Ground-state bootstrap of a triangle of quartic oscillators

On the whole of ℝ³, with ħ = 1, H = ½(p_x² + p_y² + p_z²) + V and
  V = (x² + y² + z²) + 0.1(x⁴ + y⁴ + z⁴) + 2[(x² − y²)² + (x² − z²)² + (y² − z²)²].
Bound the ground energy E₀ on both sides.

Bounds, including derived ones, are rounded outwards (lower ones down, upper ones up). Widths, growth factors and percentages come from the printed numbers, and keep two significant digits.

Expanded, V = 4.1x⁴ − 4x²y² − 4x²z² + 4.1y⁴ − 4y²z² + 4.1z⁴ + x² + y² + z². The ground state is invariant under z → −z, y → −y, x → −x, (y, z) → (z, y) and (x, y) → (y, x). The partial derivatives of V are
  V_x = 16.4x³ − 8xy² − 8xz² + 2x
  V_y = −8x²y + 16.4y³ − 8yz² + 2y
  V_z = −8x²z − 8y²z + 16.4z³ + 2z
Stationarity, ⟨[H, O]⟩ = 0, gives
  O = xp_x: ⟨p_x²⟩ = 16.4⟨x⁴⟩ − 8⟨x²y²⟩ − 8⟨x²z²⟩ + 2⟨x²⟩
So E₀ = ⟨ε⟩, with ε = 12.3x⁴ − 12x²y² − 12x²z² + 12.3y⁴ − 12y²z² + 12.3z⁴ + 2x² + 2y² + 2z².

Every state has ⟨O†O⟩ ≥ 0, and the ground state also has ⟨O†[H, O]⟩ ≥ 0, as O cannot lower its energy. For O = ∂_x + W, with a polynomial W, these are ⟨P⟩ ≥ 0 and ⟨N⟩ ≥ 0, where
  P = xV_x + W² − W_x, N = ½V_xx − 2WV_x + 0.5|∇W|², and likewise in the other variables.

From below:
  O = ∂_x + 1.5x: P₁ = 16.4x⁴ − 8x²y² − 8x²z² + 4.25x² − 1.5
  O = ∂_y + 1.5y: P₂ = −8x²y² + 16.4y⁴ − 8y²z² + 4.25y² − 1.5
  O = ∂_z + 1.5z: P₃ = −8x²z² − 8y²z² + 16.4z⁴ + 4.25z² − 1.5
  ε − 0.5P₁ − 0.5P₂ − 0.5P₃ = 4.1x⁴ − 4x²y² − 4x²z² + 4.1y⁴ − 4y²z² + 4.1z⁴ − 0.125x² − 0.125y² − 0.125z² + 2.25
This equals 2.1 + vᵀGv, where the positive pivots of G's Gaussian elimination show that it is a sum of squares:
  v = (z², y², x², 1), G = [4.1, −2, −2, −0.0625; −2, 4.1, −2, −0.0625; −2, −2, 4.1, −0.0625; −0.0625, −0.0625, −0.0625, 0.15], pivots ≈ 4.1, 3.1, 0.29, 0.033
Hence E₀ ≥ 2.1.

From above:
  O = ∂_x + 6.8x: N₄ = −223.04x⁴ + 108.8x²y² + 108.8x²z² − 2.6x² − 4y² − 4z² + 24.12
  O = ∂_y + 6.8y: N₅ = 108.8x²y² − 223.04y⁴ + 108.8y²z² − 4x² − 2.6y² − 4z² + 24.12
  O = ∂_z + 6.8z: N₆ = 108.8x²z² + 108.8y²z² − 223.04z⁴ − 4x² − 4y² − 2.6z² + 24.12
  −ε − 0.1N₄ − 0.1N₅ − 0.1N₆ = 10.004x⁴ − 9.76x²y² − 9.76x²z² + 10.004y⁴ − 9.76y²z² + 10.004z⁴ − 0.94x² − 0.94y² − 0.94z² − 7.236
This equals −10.2 + vᵀGv:
  v = (z², y², x², 1), G = [10.004, −4.88, −4.88, −0.47; −4.88, 10.004, −4.88, −0.47; −4.88, −4.88, 10.004, −0.47; −0.47, −0.47, −0.47, 2.964], pivots ≈ 10, 7.6, 0.71, 0.25
Hence E₀ ≤ 10.2.

Give weight 1 to x, y and z and weight 2 to each momentum. Both conditions, for all O up to a total weight, and stationarity, for products of two such O, form a semidefinite program in the moments. Its least and greatest ⟨H⟩ bound E₀, and its duals are checked exactly. The width between the bounds is relative to the zero-point energy, E₀ − min V ≈ 3.34.

constraints | free moments | lower | upper | width | seconds
⟨V⟩ with position moments only | 3 | 0 | none | — | 0.03
weight 2, without ⟨O†[H, O]⟩ ≥ 0 | 3 | 2.15 | none | — | 0.06
weight 2 (13 operators) | 3 | 2.15 | 9.71 | 2.3 | 0.07
weight 3 (32 operators) | 7 | 3.316 | 3.60 | 0.085 | 0.2
weight 4 (71 operators) | 13 | 3.33681 | 3.3417 | 0.0015 | 0.4
weight 5 (140 operators) | 22 | 3.3372176 | 3.337259 | 1.2×10⁻⁵ | 1
weight 6 (259 operators) | 36 | 3.33722274 | 3.33722303 | 8.7×10⁻⁸ | 2

Trial states give E₀ ≤ 3.354 (Hartree product) and E₀ ≤ 3.33722292 (24 oscillator states a variable). The bootstrap's upper bound passes the first at weight 4.

With constraints left out at weight 4, each bound's distance from the opposite end of the best interval, [3.33722274, 3.33722292], grows by the factor in brackets:

restriction | lower | upper
momenta appear in no product | 3.302 (×85) | 9.71 (×1400)
no product of two momenta | 3.3354 (×4.4) | 3.3447 (×1.7)
no O above weight 2 mixes three variables | 3.33676 (×1.1) | 3.3441 (×1.5)
⟨O†O⟩ only without momenta | 2.27 (×2600) | 3.85 (×110)
⟨O†[H, O]⟩ ≥ 0 only to weight 3, stationarity kept | 3.316 (×51) | 3.60 (×59)

The same constraints bound other means. The further columns are uncertified.

mean of | certified at weight 4 | a loose optimum at weight 2, without ⟨O†[H, O]⟩ ≥ 0 | Hartree product state
x² | [0.1903, 0.1917] | 0.34 | 0.19
x²y² | [0.03923, 0.04001] | 0.12 | 0.036
x⁴ | [0.09782, 0.09838] | 0.12 | 0.095
p_x² | [1.3553, 1.3580] | 0.73 | 1.36

The variance of x is at least 0.19, so the dipole sum rule makes its polarizability at least 4 × 0.19² ≥ 0.144. A Gaussian with variances 0.18, 0.18 and 0.18 gives E₀ ≤ 3.4301, above the best upper bound by 2.8% of the zero-point energy. The harmonic approximation min V + ½Σω, with min V ≈ 0 and ω ≈ 1.41, 1.41, 1.41, gives 2.115, which is provably too low.